The second heavy-hole miniband of a GaAs/AlGaAs superlattice with five layers in 6.5 nm

At zero in-plane momentum, a heavy hole's envelope u(z) has H = −(d/dz) p (d/dz) + V, with p = (38.1/m) meV nm² for a relative mass m. These model layers repeat without end:

layer | material | d (nm) | V (meV) | m
1 | Al0.4Ga0.6As | 1 | 200 | 0.39
2 | GaAs | 2 | 0 | 0.35
3 | Al0.4Ga0.6As | 0.8 | 200 | 0.39
4 | GaAs | 1.5 | 0 | 0.35
5 | Al0.1Ga0.9As | 1.2 | 50 | 0.36

Enclose miniband 2 for all Bloch vectors, in meV.

All bounds are rounded outwards (lower ones down, upper ones up). Widths, gaps and percentages come from the printed bounds.

A free (Neumann) cut lets u jump, so it can only lower the levels. A hard (Dirichlet) one forces u = 0, and can only raise them. Neither leaves any dependence on the Bloch vector. Cutting all five interfaces leaves boxes with levels V + p(jπ/d)², from j = 0 if free and j = 1 if hard. Here p ≈ 97.69, 108.86, 97.69, 108.86, 105.833 and pπ²/d² ≈ 964.2, 268.6, 1507, 477.5, 725.4. Rounded outwards, the free levels start 0, 0, 50 and the hard ones 269, 478, 776.

Cutting through the middles of layers 1 and 3 leaves two wells.

between layers | lowest free levels ≥ | lowest hard levels ≤
1 and 3 | 50.8, 235.1 | 129.7, 519.7
3 and 1 | 53.3, 184.1 | 102.9, 357.5

Sorted, these put miniband 2 in [53.3, 129.7] and miniband 3 above 184.1, which proves a gap between them.

Each level is certified by a count. A layer's solution with end values u and w gives ⟨H − E⟩ = a(u² + w²) − 2buw, where q = √(|E − V|/p), a = pq cot qd and b = pq/sin qd (hyperbolic if E < V). Adding these forms gives an exact Schur complement, a cyclic matrix in which neighbouring interfaces couple by −b (the last by +b if u is antiperiodic). So the levels below E number Σ ⌊qd/π⌋, over layers with E > V, plus that matrix's negative pivots (Wittrick–Williams).

By Floquet theory the bottom of miniband 2 is the second antiperiodic level. At E = 81.9, with p and q unrounded in the later columns:

layer | E − V | q | qd | a | b
1 | −118.1 | 1.0995 | 1.099 | 134.21 | 80.47
2 | 81.9 | 0.8674 | 1.735 | −15.62 | 95.71
3 | −118.1 | 1.0995 | 0.880 | 152.10 | 107.68
4 | 81.9 | 0.8674 | 1.301 | 26.10 | 97.96
5 | 31.9 | 0.5490 | 0.659 | 75.05 | 94.91

From the interface before layer 1, the diagonal is 209.26, 118.59, 136.48, 178.20, 101.15 and the corner entry 94.91. These rounded entries have pivots 209, 87.6, 32.0, −185, 0.35, of the same signs as the exact ones, so the count is 0 + 1 = 1 and the bottom is above 81.9.

The top of miniband 2 is the second periodic level. At E = 114.3:

layer | E − V | q | qd | a | b
1 | −85.7 | 0.9366 | 0.937 | 124.717 | 84.747
2 | 114.3 | 1.0247 | 2.049 | −57.873 | 125.665
3 | −85.7 | 0.9366 | 0.749 | 144.157 | 111.395
4 | 114.3 | 1.0247 | 1.537 | 3.767 | 111.609
5 | 64.3 | 0.7795 | 0.935 | 60.837 | 102.500

From the interface before layer 1, the diagonal is 185.554, 66.844, 86.284, 147.924, 64.604 and the corner entry −102.500. These rounded entries have pivots 186, 28.1, −475, 174, −0.36, of the same signs as the exact ones, so the count is 0 + 2 = 2 and the top is below 114.3.

Bisecting on the same count gives the levels for each choice of cut:

cut at | bottom ≥ | top ≤ | excess over the last row's width | time
every interface | 0 | 478 | 1382% | –
every barrier | 53.3 | 129.7 | 137% | 0.2 s
middle of layer 1 only | 81.4 | 116.7 | 9.5% | 62 ms on average
middle of layer 2 only | 76 | 204 | 297% | –
middle of layer 3 only | 67.9 | 114.8 | 45% | –
middle of layer 4 only | 67 | 177 | 241% | –
middle of layer 5 only | 81.6 | 141.3 | 85% | –
no cut | 81.96 | 114.21 | – | 57 ms

The free cut in layer 3 loses about 14 at the bottom. Adding γu² just after it and subtracting γu² just before it changes nothing in the uncut crystal, but makes the bound 81.40 at γ = −270, 81.96 at γ = −540 and 81.78 at γ = −1100 meV nm. These γ are chosen from the uncut crystal's edge state, as about half, once and twice its p(du/dz)/u ≈ −539 there.

With no cut, the bottom is also at most 81.97 and the top at least 114.20, so the width lies in [32.23, 32.25]. Miniband 1 ends in [67.54, 67.55], so the gap below lies in [14.41, 14.43]. Miniband 3 starts in [203.58, 203.59], so the gap above lies in [89.37, 89.39].